Three lower bounds compared for a quartic-plus-sextic potential in five dimensions

A particle in five dimensions has H = −∇² + V with V = 2r⁶ − 4r⁴ (ħ²/2m = 1). E₀ is its lowest energy. Bound E₀ by a solvable potential, by a factorization and by Temple's inequality.

Bounds are rounded outwards (lower ones down, upper ones up). Gaps, percentages and ratios of misses come from the rounded numbers as printed.

The ground state has no node, so work among radial states. Here ∇²ψ = ψ″ + 4ψ′/r, with weight r⁴.

The harmonic potential V₀ = 4r² has levels eₙ = 2(4n + 5). Since
  V − V₀ + 69/8 = 2r⁶ − 4r⁴ − 4r² + 69/8 = 2r²(r² − 7/4)² + 3(r² − 27/16)² + 21/256 ≥ 0
min–max gives E₀ ≥ 10 − 69/8 = 11/8.

For real W(r), integrating ‖ψ′ + Wψ‖² by parts gives H = A†A + U, with A = d/dr + W and U = V + div W − W², where div W = W′ + 4W/r (it is enough to treat ψ that vanish near r = 0). As A†A ≥ 0, E₀ ≥ inf U, and a number lies under U if the difference can be written with no negative term. With W = br³ + a/r, U = (2 − b²)r⁶ − 4r⁴ + (7b − 2ab)r² + (3a − a²)/r², and inf U is largest near a = 0.388 and b = 1.10. For W = 11r³/10 + 2/(5r),
  div W = 77r²/10 + 6/(5r²) and W² = 121r⁶/100 + 22r²/25 + 4/(25r²)
  U = 79r⁶/100 − 4r⁴ + 341r²/50 + 26/(25r²)
  r²(U − 223/50) = 79r⁸/100 − 4r⁶ + 341r⁴/50 − 223r²/50 + 26/25 = (r² − 2)²[(79/100)(r² − 42/79)² + 449/31600] + (1/16)(r² − 6/5)² ≥ 0
so E₀ ≥ 223/50 = 4.46.

Let E₁ be the next level in this sector. The harmonic potential V₀ = 4r² has levels eₙ = 2(4n + 5). Since
  V − V₀ + 9 = 2r⁶ − 4r⁴ − 4r² + 9 = 2r²(r² − 2)² + 4(r² − 3/2)² ≥ 0
min–max gives E₁ ≥ 18 − 9 = 9. If E₁ ≥ ρ, then (H − E₀)(H − ρ) ≥ 0, so a state of mean energy η < ρ and variance σ² gives Temple's bounds η − σ²/(ρ − η) ≤ E₀ ≤ η.

For ψ = φ = e^(−3r²/2), (H − 15)ψ = (2r⁶ − 4r⁴ − 9r²)φ. Averaging over the normalized φ², ⟨rⁿ⁺²⟩/⟨rⁿ⟩ = (n + 5)/6, so ⟨r²⟩ = 5/6, ⟨r⁴⟩ = 35/36, ⟨r⁶⟩ = 35/24, ⟨r⁸⟩ = 385/144, ⟨r¹⁰⟩ = 5005/864 and ⟨r¹²⟩ = 25025/1728. Then
  (ψ, (H − 15)ψ) = ⟨2r⁶ − 4r⁴ − 9r²⟩ = 35/12 − 35/9 − 15/2 = −305/36
  ‖(H − 15)ψ‖² = ⟨4r¹² − 16r¹⁰ − 20r⁸ + 72r⁶ + 81r⁴⟩ = 25025/432 − 5005/54 − 1925/36 + 105 + 315/4 = 4585/48
so η = 15 − 305/36 = 235/36 and σ² = 4585/48 − (305/36)² = 15385/648. Thus E₀ ≥ 235/36 − (15385/648)/(9 − 235/36) = −1095/356 > −3.08.

So 4.46 ≤ E₀ ≤ 6.53, a gap of 29% of the zero-point energy (7.12). Numerically (uncertified) E₀ ≈ 4.751. On the same scale the lower bounds 1.37, 4.46 and −3.08 miss it by 47%, 4.1% and 110%, and the upper by 25%. Here the factorization comes 3.381/0.291 ≈ 12 times closer than the solvable potential.